Density-matrix bounds for cyanogen chloride (ClCN) as the C–Cl bond stretches, (8e, 8o)

The model geometry is linear, with these bond lengths in Å: C–Cl 1.63; C–N 1.16. From there C–Cl is set to r = 1.4, 1.63, 2, 2.4, 2.8, 3.3 and 4.1 Å, the pieces moving rigidly. At each point H is the Coulomb Hamiltonian of 8 electrons in the 8 natural orbitals of a ¹A₁ CASSCF/cc-pVDZ solution, with 11 inner orbitals (7 a₁, 2 b₁, 2 b₂) kept full. This finite model is defined by its integrals in double precision, and its lower bounds say nothing about the continuum.

Orbitals at 1.63 Å (C2v labels; main atomic weights):
1 (a₁): σ(C–N); N 2p 58%, C 2p 21%
2 (a₁): σ(C–Cl); Cl 3p 54%, C 2s 24%
3 (b₁), 4 (b₂): π(C–N); N 2p 53%, C 2p 46%
5 (b₁), 6 (b₂): π*(C–N); C 2p 50%, N 2p 46%
7 (a₁): σ*(C–Cl, C–N); C 2s 50%, Cl 3p 25%
8 (a₁): σ*(C–Cl, C–N); C 2p 43%, Cl 3p 15%, N 2s 15%

E(r) is H's lowest singlet eigenvalue, in millihartree (mEh) from −551.786 hartree. The correlation energy will mean its depth below the restricted Hartree–Fock solution of H that is reached from Φ, the closed-shell determinant of these orbitals with most weight in that state. How do the lower bounds hold up along this path, and do MP2 or coupled cluster fall below them?

Energy bounds are rounded outwards (lower ones down, upper ones up), and MP2, CCSD and CCSD(T) energies towards E. The bounds' gaps, and the percentages that follow, come from the printed numbers.

⟨H⟩ is linear in the one- and two-electron density matrices (the moments), so its minimum under conditions that every state obeys is a lower bound, here certified in interval arithmetic. The minimizing moments are called the optimum. With annihilators a, occupations n = a†a and their total N, ⟨B†B⟩ ≥ 0 for any linear combination B of monomials aa (D), a†a† (Q) or a†a (G). For aaa (T1) or a†aa (T2), the three-electron terms cancel in ⟨B†B + BB†⟩ ≥ 0. The moments are spin-invariant, and obey the sum rules ⟨X(N − 8)⟩ = ⟨XS_z⟩ = 0 for X = 1 or a†a.

Full CI gives the trial state Ψ (¹A₁), which is numerically exact, so the gaps below are the lower bounds' own slack.
r | natural occupations | weight of Φ | correlation energy | E ≤
1.4 Å | 1.99 1.98 1.94 1.94 0.06 0.06 0.02 0.01 | 0.93 | 136 | −72.810
1.63 Å | 1.98 1.98 1.94 1.94 0.06 0.06 0.03 0.01 | 0.92 | 147 | −146.629
2 Å | 1.98 1.93 1.93 1.93 0.08 0.07 0.07 0.02 | 0.89 | 168 | −117.155
2.4 Å | 1.97 1.93 1.93 1.78 0.22 0.07 0.07 0.02 | 0.82 | 199 | −62.485
2.8 Å | 1.97 1.93 1.93 1.54 0.47 0.07 0.07 0.02 | 0.70 | 240 | −31.328
3.3 Å | 1.97 1.93 1.93 1.27 0.74 0.08 0.08 0.02 | 0.58 | 293 | −18.436
4.1 Å | 1.97 1.93 1.93 1.07 0.94 0.08 0.08 0.02 | 0.48 | 345 | −15.689

Lower bounds, with each gap as a share of the correlation energy:
r | DQ | DQG | DQG+T1 | DQG+T1+T2
1.4 Å | −750 (498%) | −84.14 (8.3%) | −77.42 (3.4%) | −73.608 (0.59%)
1.63 Å | −914 (522%) | −160.16 (9.2%) | −152.04 (3.7%) | −147.560 (0.63%)
2 Å | −1002 (527%) | −133.97 (10%) | −124.14 (4.2%) | −118.359 (0.72%)
2.4 Å | −1027 (485%) | −84.1 (11%) | −71.46 (4.5%) | −63.982 (0.75%)
2.8 Å | −1057 (427%) | −57.3 (11%) | −41.90 (4.4%) | −32.994 (0.69%)
3.3 Å | −1066 (358%) | −45.7 (9.3%) | −29.63 (3.8%) | −20.156 (0.59%)
4.1 Å | −1074 (307%) | −42.8 (7.9%) | −26.80 (3.2%) | −17.409 (0.50%)
mean seconds | 0.1 | 0.2 | 0.4 | 2.6

Next is the DQG optimum, uncertified. An eigenvalue is the least value of a condition's mean square over B with coefficients of norm 1 (– if above −10⁻⁵).
r | DQG gap | largest difference from Ψ's occupations | T1 eigenvalue | T2 eigenvalue | gap closed by T1
1.4 Å | 11.33 | 0.0068 | −0.0049 | −0.0066 | 59%
1.63 Å | 13.531 | 0.0083 | −0.0069 | −0.0095 | 60%
2 Å | 16.815 | 0.016 | −0.011 | −0.013 | 58%
2.4 Å | 21.615 | 0.052 | −0.016 | −0.018 | 58%
2.8 Å | 25.972 | 0.085 | −0.025 | −0.027 | 59%
3.3 Å | 27.264 | 0.072 | −0.027 | −0.029 | 59%
4.1 Å | 27.111 | 0.069 | −0.026 | −0.025 | 59%

At 1.63 Å, Ψ has the leading weights |22220000⟩ 0.920, |22111100⟩ 0.018, |22022000⟩ 0.015 (digits are occupations of that point's natural orbitals, in order). The DQG optimum violates T1, for example on orbitals 2 [σ(C–Cl)], 5 [π*(C–N)] and 7, 8 [σ*(C–Cl, C–N)]. Take B₁ = a₈↑a₅↑a₂↓ and B₂ = a₇↑a₅↑a₂↓ (braces are anticommutators).
rounded mean of | Ψ | DQG
{B₁†, B₁} = n₂↓n₅↑n₈↑ + (1−n₂↓)(1−n₅↑)(1−n₈↑) = 1 − n₂↓ − n₅↑ − n₈↑ + n₂↓n₅↑ + n₂↓n₈↑ + n₅↑n₈↑ | 0.0074 | 0.0029
{B₂†, B₂} = n₂↓n₅↑n₇↑ + (1−n₂↓)(1−n₅↑)(1−n₇↑) | 0.0045 | 0.0018
{B₁†, B₂} = [n₂↓n₅↑ − (1−n₂↓)(1−n₅↑)]a†₈↑a₇↑ = −(1 − n₂↓ − n₅↑)a†₈↑a₇↑ | −0.0045 | −0.0041
In the last column the cross term's size exceeds the Cauchy–Schwarz limit √(0.0029×0.0018) = 0.0023. For B = B₁ + B₂, ⟨B†B + BB†⟩ = 0.0029 + 0.0018 − 2×0.0041 = −0.0035, against 0.0029 in Ψ. Alone, this 2×2 block gives E ≥ −160.12, closing 0.3% of the gap.

That optimum also violates T2, for example on orbitals 2 [σ(C–Cl)], 3 [π(C–N)] and 7, 8 [σ*(C–Cl, C–N)]. Take B₁ = a†₃↓a₇↑a₂↑ and B₂ = a†₃↓a₈↑a₂↑.
rounded mean of | Ψ | DQG
{B₁†, B₁} = n₂↑(1−n₃↓)n₇↑ + (1−n₂↑)n₃↓(1−n₇↑) = n₃↓ − n₂↑n₃↓ + n₂↑n₇↑ − n₃↓n₇↑ | 0.0060 | 0.0045
{B₂†, B₂} = n₂↑(1−n₃↓)n₈↑ + (1−n₂↑)n₃↓(1−n₈↑) | 0.0075 | 0.0036
{B₁†, B₂} = [n₂↑(1−n₃↓) − (1−n₂↑)n₃↓]a†₇↑a₈↑ = (n₂↑ − n₃↓)a†₇↑a₈↑ | −0.0053 | −0.0055
In the last column the cross term's size exceeds the Cauchy–Schwarz limit √(0.0045×0.0036) = 0.0040. For B = B₁ + B₂, ⟨B†B + BB†⟩ = 0.0045 + 0.0036 − 2×0.0055 = −0.0029, against 0.0029 in Ψ. Alone, this 2×2 block gives E ≥ −160.13, closing 0.2% of the gap.

At 3.3 Å, where the DQG gap is largest in mEh, Ψ has the leading weights |22220000⟩ 0.575, |22202000⟩ 0.331, |21120110⟩ 0.011. The DQG optimum violates T1, for example on orbitals 2 [π(C–N)] and 6 [π*(C–N)]. For B = a₆↑a₂↓a₂↑, {B†, B} = n₂↑n₂↓n₆↑ + (1−n₂↑)(1−n₂↓)(1−n₆↑) = 1 − n₂↑ − n₂↓ − n₆↑ + n₂↑n₂↓ + n₂↑n₆↑ + n₂↓n₆↑ has the mean 0.002 in Ψ, but −0.012 in that optimum. Alone, this inequality gives E ≥ −45.2, closing 1.8% of the gap.

That optimum also violates T2, for example on orbitals 3 [π(C–N)] and 6, 7 [π*(C–N)]. For B = a†₆↓a₇↑a₃↑, {B†, B} = n₃↑(1−n₆↓)n₇↑ + (1−n₃↑)n₆↓(1−n₇↑) = n₆↓ − n₃↑n₆↓ + n₃↑n₇↑ − n₆↓n₇↑ has the mean 0.005 in Ψ, but −0.007 in that optimum. Alone, this inequality gives E ≥ −45.4, closing 1.1% of the gap.

At 4.1 Å, Ψ has the leading weights |22220000⟩ 0.481, |22202000⟩ 0.420, |21120110⟩ 0.0095. The DQG optimum violates T1, for example on orbitals 2 [π(C–N)] and 6 [π*(C–N)]. For B = a₆↑a₂↓a₂↑, {B†, B} = n₂↑n₂↓n₆↑ + (1−n₂↑)(1−n₂↓)(1−n₆↑) = 1 − n₂↑ − n₂↓ − n₆↑ + n₂↑n₂↓ + n₂↑n₆↑ + n₂↓n₆↑ has the mean 0.002 in Ψ, but −0.012 in that optimum. Alone, this inequality, the better of two tried, gives E ≥ −42.2, closing 2.2% of the gap.

MP2, CCSD (iterated from the CISD amplitudes) and CCSD(T) are floating-point values for the same H, on the restricted Hartree–Fock solution that Φ relaxes to. A value below a lower bound is marked with the first rung that shows it. Unmarked values lie above E.
r | HOMO–LUMO gap (hartree) | MP2 | CCSD | CCSD(T)
1.4 Å | 0.84 | −67.6 | −71.22 | −71.39
1.63 Å | 0.84 | −139.3 | −144.78 | −145.07
2 Å | 0.59 | −103.2 | −114.7 | −115.43
2.4 Å | 0.44 | −34.1 | −58.6 | −60.89
2.8 Å | 0.34 | 17.0 | −24.7 | −31.11
3.3 Å | 0.23 | 46.1 | −8.3 | −22.8 < DQG+T1+T2
4.1 Å | 0.16 | 31.7 | −3.2 | −28.1 < DQG+T1
CCSD(T) is below this H's exact energy at 3.3 Å and 4.1 Å, at 4.1 Å by at least −17.409 − (−28.1) = 10.691 mEh (3.1% of the correlation energy).

One point's lower bound and another's upper bound enclose E(4.1 Å) − E(1.63 Å), which the trial energies put at 130.94.
conditions | at least | at most | width over that
DQG | −42.8 − (−146.629) = 103.829 | −15.689 − (−160.16) = 144.471 | 31%
DQG+T1 | −26.80 − (−146.629) = 119.829 | −15.689 − (−152.04) = 136.351 | 13%
DQG+T1+T2 | −17.409 − (−146.629) = 129.22 | −15.689 − (−147.560) = 131.871 | 2.0%
DQG proves that 1.63 Å is the lowest of these points in this orbital space, whereas DQ cannot rule out 1.4 Å, 2 Å, 2.4 Å, 2.8 Å, 3.3 Å or 4.1 Å.